Band minimum with Rashba spin–orbit coupling, in a centred rectangular lattice with plane group cm

A spin-½ particle in the infinite plane has H = p² + 1.5 p₁σy − 1.5 p₂σx + V, where p₁ and p₂ are the components of −i∇ along ∇x and across it (on the side of ∇y), and

V = −1.5 C₁ − 0.6 C₂
C₁ = cos x sin y
C₂ = sin 2y

The coordinates are the phases bᵢ·r of the conventional cell's reciprocal basis, so ∇² = ∂x² + 1.5∂y², with energies in units of ħ²b₁²/2m. Reciprocal vectors G = (h, j) have integer entries with h + j even, and |G|² = h² + 1.5j². Bound its least energy E₁ over all Bloch vectors.

Bounds are rounded outwards (lower ones down, upper ones up), and squared distances are rounded up. Percentages come from the printed numbers.

Term by term V ≥ −(1.5×1 + 0.6×1) = −2.1, and subdividing the cell proves V ≥ v = −1.83. First bound E₀, the least energy of p² + V, whose eigenfunction is positive and so fully symmetric.

function | t = p² | mean square
f₁ = 1 | 0 | 1
f₂ = cos x cos y | 2.5 | 1/4
f₃ = cos x sin y | 2.5 | 1/4
f₄ = cos 2x | 4 | 1/2
f₅ = cos 2y | 6 | 1/2
f₆ = sin 2y | 6 | 1/2
f₇ = cos 2x cos 2y | 10 | 1/4
f₈ = cos x cos 3y | 14.5 | 1/4

C₁f₁ = f₃
C₂f₁ = f₆
Vf₁ = −1.5 f₃ − 0.6 f₆
C₁f₃ = (1/4) f₁ + (1/4) f₄ − (1/4) f₅ − (1/4) f₇
C₂f₃ = (1/2) f₂ − (1/2) f₈
Vf₃ = −0.375 f₁ − 0.3 f₂ − 0.375 f₄ + 0.375 f₅ + 0.375 f₇ + 0.3 f₈

Orthogonal to f₁ and f₃, p² + V ≥ t + v ≥ 2.5 − 1.83 = 0.67. So E = −0.269 is a lower bound if the Schur complement of p² + V − E on f₁ and f₃ is nonnegative. Each other function lowers that by at most the product of its couplings over t + v − E, which leaves [[a, b], [b, c]], with
a = 0.269 − 0.18/4.439 ≥ 0.2284
c = 0.69225 − 0.0225/0.939 − 0.0703125/2.439 − 0.0703125/4.439 − (9/256)/8.439 − 0.0225/12.939 ≥ 0.6177
b = −0.375
As a > 0 and ac ≥ b², E₀ ≥ −0.269. From above, f₁ + u f₃ has energy (−0.75 u + 0.625 u²)/(1 + 0.25 u²), and u = 0.55 gives E₀ ≤ −0.207. More functions give −0.2500 ≤ E₀ ≤ −0.2499.

Without V the least energy is min [p² − 1.5 |p|] = −0.5625, so E₁ ≥ −2.393. Multiplying the minimizing spinor plane wave by that eigenfunction gives E₁ ≤ E₀ − 0.5625 ≤ −0.812. Completing squares, H = (p₁ + 0.75σy)² + (p₂ − 0.75σx)² − 1.125 + V. A gauge field, even a matrix one, can't bring the kinetic energy below that of the spinor's modulus, so this diamagnetic inequality gives E₁ ≥ E₀ − 1.125 ≥ −1.375. Or give a share s of p² to the spin terms and the rest to V, and add the two parts' least energies. These rows include the best of s = 0.1, 0.2, …, 0.9:

s | spin part ≥ | lattice part ≥ | E₁ ≥
0.5 | −1.125 | −0.469 | −1.594
0.7 | −0.804 | −0.683 | −1.487
0.9 | −0.625 | −1.115 | −1.740

V's symmetries, with the spin turned to match, and time reversal leave 1/4 of the zone, a quadrilateral with corners Γ = (0, 0), (1, 0), (1, 1/6) and (0, 5/6). Keep 82 spinor waves, and use H ≥ p² − 1.5 |p| − 1.83 on the rest, with |p| ≥ |G| − max |k|, in a Schur complement at energy 1.1, to get a lower matrix. Cut the domain into cells, and let μ be the lower matrix's least eigenvalue at k, which is at most the lowest band there. For any point c, μ − |k − c|² is concave in k, so its least value at the corners bounds the whole cell. With rounded entries, eight triangles give E₁ ≥ −1.069:

corners | μ there | c | squared distance to c | least difference
Γ, (1/2, 0), (1/2, 1/12) | −0.677, −0.923, −0.924 | (0.5, 0.05) | 0.254, 0.004, 0.002 | −0.931
Γ, (1/2, 1/12), (1/2, 1/2) | −0.677, −0.924, −0.911 | (0.44, 0.28) | 0.312, 0.062, 0.077 | −0.989
Γ, (1/2, 1/2), (0, 5/12) | −0.677, −0.911, −0.917 | (0.26, 0.4) | 0.308, 0.073, 0.069 | −0.986
(0, 5/12), (1/2, 1/2), (0, 5/6) | −0.917, −0.911, −1.002 | (0.19, 0.69) | 0.149, 0.151, 0.067 | −1.069
(1/2, 0), (1, 0), (1/2, 1/12) | −0.923, −0.976, −0.924 | (0.8, 0.03) | 0.092, 0.042, 0.095 | −1.019
(1/2, 1/12), (3/4, 1/3), (1/2, 1/2) | −0.924, −0.982, −0.911 | (0.63, 0.28) | 0.075, 0.019, 0.090 | −1.001
(1/2, 1/12), (1, 0), (1, 1/6) | −0.924, −0.976, −1.002 | (0.83, 0.14) | 0.114, 0.059, 0.030 | −1.038
(1/2, 1/12), (1, 1/6), (3/4, 1/3) | −0.924, −1.002, −0.982 | (0.82, 0.16) | 0.112, 0.033, 0.050 | −1.036

Ritz's value at about (0.002, 0.764), found by the bisection below, gives E₁ ≤ −1.004347. The slack is the distance to the best upper bound, as a share of E₀ − E₁ ≈ 0.754. Now bisect the worst cell repeatedly, each half keeping its parent's bound if that is better. Here the corner values and distances aren't rounded.

method | E₁ ≥ | slack | time
diamagnetic | −1.375 | 49% | –
sharing, s = 0.7 | −1.487 | 64% | –
two triangles | −1.419 | 55% | 15 ms
eight triangles | −1.066 | 8.2% | 86 ms
30 triangles | −1.0059 | 0.21% | 0.3 s
120 triangles | −1.004356 | 0.0012% | 1.3 s

So −1.004356 ≤ E₁ ≤ −1.004347. At Γ the band is at least −0.677, so the minimum isn't there. The spin terms gain between 1.34 and 1.35 times what they do without V. At other couplings:

spin–orbit terms times | E₀ − E₁ | without V | a near-best k
0.5 | [0.174, 0.175] | 0.141 | (0.39, 0)
1 | [0.754, 0.755] | 0.563 | (0.002, 0.76)
1.5 | [1.610, 1.611] | 1.266 | (0.77, 0)